⁵⁹Cu in the f7/2–p3/2 shell model with a surface delta force, spin 1/2

⁵⁹Cu is modelled as nine protons and ten neutrons outside an inert ⁴⁰Ca core, in the finite basis of the orbits 0f7/2 and 1p3/2 at ε = 0 and 2.1 MeV. They interact only through the surface delta force −4πA δ(Ω₁₂), with all radial integrals set to 1 and A = 0.5 MeV. Bound E, the lowest of the 69 levels with spin I = 1/2.

Bounds are rounded outwards (lower ones down, upper ones up). Gaps come from the printed numbers, and each set of other percentages is rounded to sum to 100%, counting any unlisted rest.

Diagonal elements of the interaction V, in MeV:
f7/2–f7/2, J = 0…7: −2.00, −1.05, −0.48, −0.49, −0.23, −0.47, −0.12, −0.82
f7/2–p3/2, J = 2…5: −0.69, −0.76, −0.06, −1.33 (T = 0) and −1.03, 0, −0.32, 0 (T = 1)
p3/2–p3/2, J = 0…3: −1.00, −0.60, −0.20, −0.60
Between J = 0 pairs in f7/2, p3/2, V ≈ [−2.00, −1.41; −1.41, −1.00].

Average over all determinants of protons (f7/2)⁸ (p3/2)¹, neutrons (f7/2)⁸ (p3/2)². Pair counts times means of the unrounded V, isospin 0 then 1, are 36·(−0.6667) + 84·(−0.2857) for f7/2–f7/2, 12·(−0.7500) + 36·(−0.2500) for f7/2–p3/2 and 1.25·(−0.6000) + 1.75·(−0.3333) for p3/2–p3/2. With Σε = 6.3, this centroid, taken without regard to spin, is −61.03.

H is the sum over 171 pairs of V + (ε₁ + ε₂)/18, whose lowest eigenvalues, with their (J, T), are at least −2.927 (0, 1), −1.712 (5, 0), −1.711 (3, 0) and −1.610 (2, 1). So E ≥ 171·(−2.927) ≥ −500.52. By Sasaki's bound one pair state holds at most (19 − 1)/2 = 9 pairs, so filling the multiplets gives E ≥ 27·(−2.927) + 99·(−1.712) + 45·(−1.711) ≥ −325.52.

Minimizing ⟨H⟩ over two-body density matrices that obey necessary conditions gives a lower bound. Coupled to good angular momentum, the matrix has 30 entries, with ⟨I²⟩ = 3/4 and ⟨T²⟩ ≥ 3/4. D, Q and G require ⟨O†O⟩ ≥ 0 for O = aa, a†a† and a†a, and T1 and T2 require ⟨O†O + OO†⟩ ≥ 0 for a†a†a† and a†a†a, in blocks labelled by the rank and isospin of O. Where a row's optimum clearly violates a block not yet imposed, one is named.
conditions | blocks, largest size | E ≥ | gap | violated eigenvalue | time
D | 12, 3 | −303.10 | 18961% | G(1, 0): −15 | 20 ms
DQ | 24, 3 | −74.27 | 943% | G(1, 0): −0.77 | 40 ms
DG | 28, 4 | −70.77 | 667% | Q(3, 0): −0.17 | 40 ms
DQG | 40, 4 | −68.07 | 454% | T2(1/2, 1/2): −0.075 | 50 ms
+T1 | 58, 12 | −68.07 | 454% | T2(1/2, 1/2): −0.075 | 90 ms
+T2 | 79, 34 | −66.76 | 351% | – | 0.4 s
From above, diagonalization (1,362 states, 2 s) gives −62.30. So −66.76 ≤ E ≤ −62.30 MeV, with the lower bound from the +T2 row, whose own certificate isn't printed. Gaps to that upper bound are shares of 1.27 MeV, the trial state's gain below the centroid.

In the trial state, the DQG certificate's squares make up its gap of 5.77 MeV (G 62%, Q 38%). Of its 16 G blocks, these matter most. Listed, from unrounded values, are the lowest eigenvalue at the DQ optimum, the MeV lost if the block is dropped, its squares' value in the trial state, and the main transitions in its leading square.
block | eigenvalue | loss | value | transitions
(3, 0) | −0.71 | 0.68 | 2.31 | 55% p3/2→p3/2, 38% p3/2→f7/2, 5% f7/2→p3/2
(5, 0) | −0.24 | 0.55 | 1.08 | 83% p3/2→f7/2, 17% f7/2→p3/2
(1, 0) | −0.77 | 0.19 | 0.04 | 99% f7/2→f7/2
(2, 1) | −0.16 | 0.0078 | 0.09 | 84% p3/2→f7/2, 11% f7/2→f7/2, 5% p3/2→p3/2

The orbits' occupations (uncertified), and the number of pairs in the fullest J = 0 isotriplet:
optimum | f7/2 | p3/2 | pairs
DQ | 14.00 | 5.00 | 7.24
DQG | 14.36 | 4.64 | 3.68
+T1 | 14.36 | 4.64 | 3.68
+T2 | 14.45 | 4.55 | 3.26
diagonalization | 15.16 | 3.84 | 2.90

The lowest level of each of these spins, with the same H, has these two lower bounds and upper bound:
I | DQG | +T2 | E ≤
1/2 | −68.07 | −66.76 | −62.30
3/2 | −68.01 | −66.66 | −65.10
5/2 | −67.84 | −66.42 | −64.23
7/2 | −67.56 | −66.04 | −63.80
9/2 | −67.15 | −65.53 | −62.67
11/2 | −66.57 | −64.86 | −62.26
13/2 | −65.79 | −64.02 | −60.75
These figures can't order I = 1/2, 5/2, 7/2 or 9/2 against I = 3/2. Above the I = 3/2 level, I = 11/2 lies at 0.24 to 4.40 and I = 13/2 lies at 1.08 to 5.91 MeV.